7 to 83 fermions held together by a linear potential in two dimensions

N identical fermions move in the two-dimensional continuum at zero total momentum, with H = Σpᵢ²/2m + Σv(rᵢⱼ) over all pairs and v(r) = r. Units are ħ = m = 1. They have four spin states. Bound the bottom E of the spectrum when these hold 2 + 2 + 2 + 1, 4 + 4 + 4 + 3, 10 + 10 + 10 + 9 or 21 + 21 + 21 + 20 particles.

Bounds are rounded outwards (lower ones down, upper ones up), with each boson energy in the summary rounded up. Gaps come from the printed numbers.

Pairs. At zero total momentum H is the sum over pairs of ap² + v with a = 2/N (Hall–Post), so an even pair is above that operator's lowest even level, and an odd pair above its lowest odd one. Even pairs outnumber odd ones by at most Σ(column − row) over the Young diagram whose columns are the spin populations.
Stars. H is also half the sum, over each choice of a central particle, of the others moving independently around it in ap² + v with a = 1/(N − 1) (Lévy-Leblond). They must fill its levels by Pauli's rule. Let Fₙ be the sum of the lowest n states; labels such as 1p count the levels within a partial wave. A spin state with n particles then contributes [(N − n)Fₙ + nFₙ₋₁]/2.
Upper bounds come from determinants of oscillator orbitals, the lowest being exp(−r²/2s), filled in the order x, y, xx, xy, …. With Q quanta, their internal kinetic energy is (Q + (N − 1))/2s, and their potential energy is a sum of Talmi integrals Iₖ, the means of v in the densities r²ᵏ exp(−r²/2s). As v is concave in r², any tangent α + λr² lies above it, and that solvable problem bounds E from the same side (envelope theory).

N = 2 + 2 + 2 + 1. At a = 2/7 the even and odd levels are at least 1.144 and 1.891. The diagram gives 6, so on average at least 7.5 of the 21 pairs are odd, and E ≥ 13.5 × 1.144 + 7.5 × 1.891 ≥ 29.62. At a = 1/6 the lowest states are at or above 0.956 (1s) and 1.580 (1p ×2), so E ≥ 7.5 F₂ + 6 F₁ = 7.5 × 2.536 + 6 × 0.956 ≥ 24.75. The determinant has Q = 3 and ⟨H⟩ = 4.5/s + (51/4)I₀ + 6I₁ + (9/4)I₂. At s = 0.424, I₀, I₁, … ≈ 0.81610, 1.2241, 1.5302, so ⟨H⟩ ≈ 10.613 + 21.193 and E ≤ 31.81. The tangent at r = 1.09 has α ≈ 0.5450 and λ ≈ 0.4587, so E ≤ 21α + 9√(14λ) ≤ 34.26.

N = 4 + 4 + 4 + 3. At a = 2/15 the even and odd levels are at least 0.887 and 1.467. The diagram gives 0, so on average at least 52.5 of the 105 pairs are odd, and E ≥ 52.5 × 0.887 + 52.5 × 1.467 ≥ 123.5. At a = 1/14 the lowest states are at or above 0.720 (1s), 1.191 (1p ×2) and 1.522 (2s), so E ≥ 16.5 F₄ + 12 F₃ + 1.5 F₂ = 16.5 × 4.624 + 12 × 3.102 + 1.5 × 1.911 ≥ 116.3. The determinant has Q = 14 and ⟨H⟩ = 14/s + (2619/64)I₀ + (663/16)I₁ + (297/32)I₂ + (135/16)I₃ + (315/64)I₄. At s = 0.28, I₀, I₁, … ≈ 0.6632, 0.9948, 1.243, 1.451, 1.632, so ⟨H⟩ ≈ 50.0 + 100.2 and E ≤ 150.2. The tangent at r = 1.02 has α ≈ 0.5100 and λ ≈ 0.4902, so E ≤ 105α + 28√(30λ) ≤ 161.0.

N = 10 + 10 + 10 + 9. At a = 2/39 the even and odd levels are at least 0.645 and 1.067. The diagram gives −114, so on average at least 427.5 of the 741 pairs are odd, and E ≥ 313.5 × 0.645 + 427.5 × 1.067 ≥ 658.3. At a = 1/38 the lowest states are at or above 0.516 (1s), 0.854 (1p ×2), 1.091 (2s), 1.135 (1d ×2), 1.336 (2p ×2) and 1.385 (1f ×2), so E ≥ 43.5 F₁₀ + 30 F₉ + 4.5 F₈ = 43.5 × 11.027 + 30 × 9.642 + 4.5 × 8.257 ≥ 806.0. The determinant has Q = 77 and ⟨H⟩ ≈ 57.5/s + 1648.87 √s. At s = 0.169, ⟨H⟩ ≈ 340.24 + 677.84 and E ≤ 1018.1. The tangent at r = 0.98 has α ≈ 0.4900 and λ ≈ 0.5102, so E ≤ 741α + 115√(78λ) ≤ 1088.6.

N = 21 + 21 + 21 + 20. At a = 2/83 the even and odd levels are at least 0.5017 and 0.8295. The diagram gives −697, so at least 2050 of the 3403 pairs are odd, and E ≥ 1353 × 0.5017 + 2050 × 0.8295 ≥ 2379. At a = 1/82 the lowest states are at or above 0.3998 (1s), 0.6610 (1p ×2), 0.8448 (2s), 0.8787 (1d ×2), 1.0341 (2p ×2), 1.0722 (1f ×2), 1.1899 (3s), 1.2114 (2d ×2), 1.2496 (1g ×2), 1.3504 (3p ×2), 1.3777 (2f ×2) and 1.4152 (1h ×2), so E ≥ 93 F₂₁ + 63 F₂₀ + 10 F₁₉ = 93 × 22.9351 + 63 × 21.5199 + 10 × 20.1047 ≥ 3689. The determinant has Q = 275 and ⟨H⟩ ≈ 178.5/s + 9072 √s. At s = 0.116, ⟨H⟩ ≈ 1539 + 3090 and E ≤ 4629. The tangent at r = 0.97 has α ≈ 0.4850 and λ ≈ 0.5155, so E ≤ 3403α + 357√(166λ) ≤ 4953.

Summary. The first bound puts every pair in the even level. The gap is between the best lower bound and the upper one, relative to the trial state's kinetic energy.
N | no Pauli rule | parity | stars | upper bound | gap
2 + 2 + 2 + 1 | 24.02 | 29.62 | 24.75 | 31.81 | 21% (parity)
4 + 4 + 4 + 3 | 93.1 | 123.5 | 116.3 | 150.2 | 53% (parity)
10 + 10 + 10 + 9 | 477.9 | 658.3 | 806.0 | 1018.1 | 62% (stars)
21 + 21 + 21 + 20 | 1707 | 2379 | 3689 | 4629 | 61% (stars)
Subtracting the energy of a Gaussian state of as many bosons proves that antisymmetry costs at least 29.62 − 24.12 = 5.50 for N = 7, 123.5 − 93.6 = 29.9 for N = 15, 806.0 − 480.1 = 325.9 for N = 39 and 3689 − 1714 = 1975 for N = 83.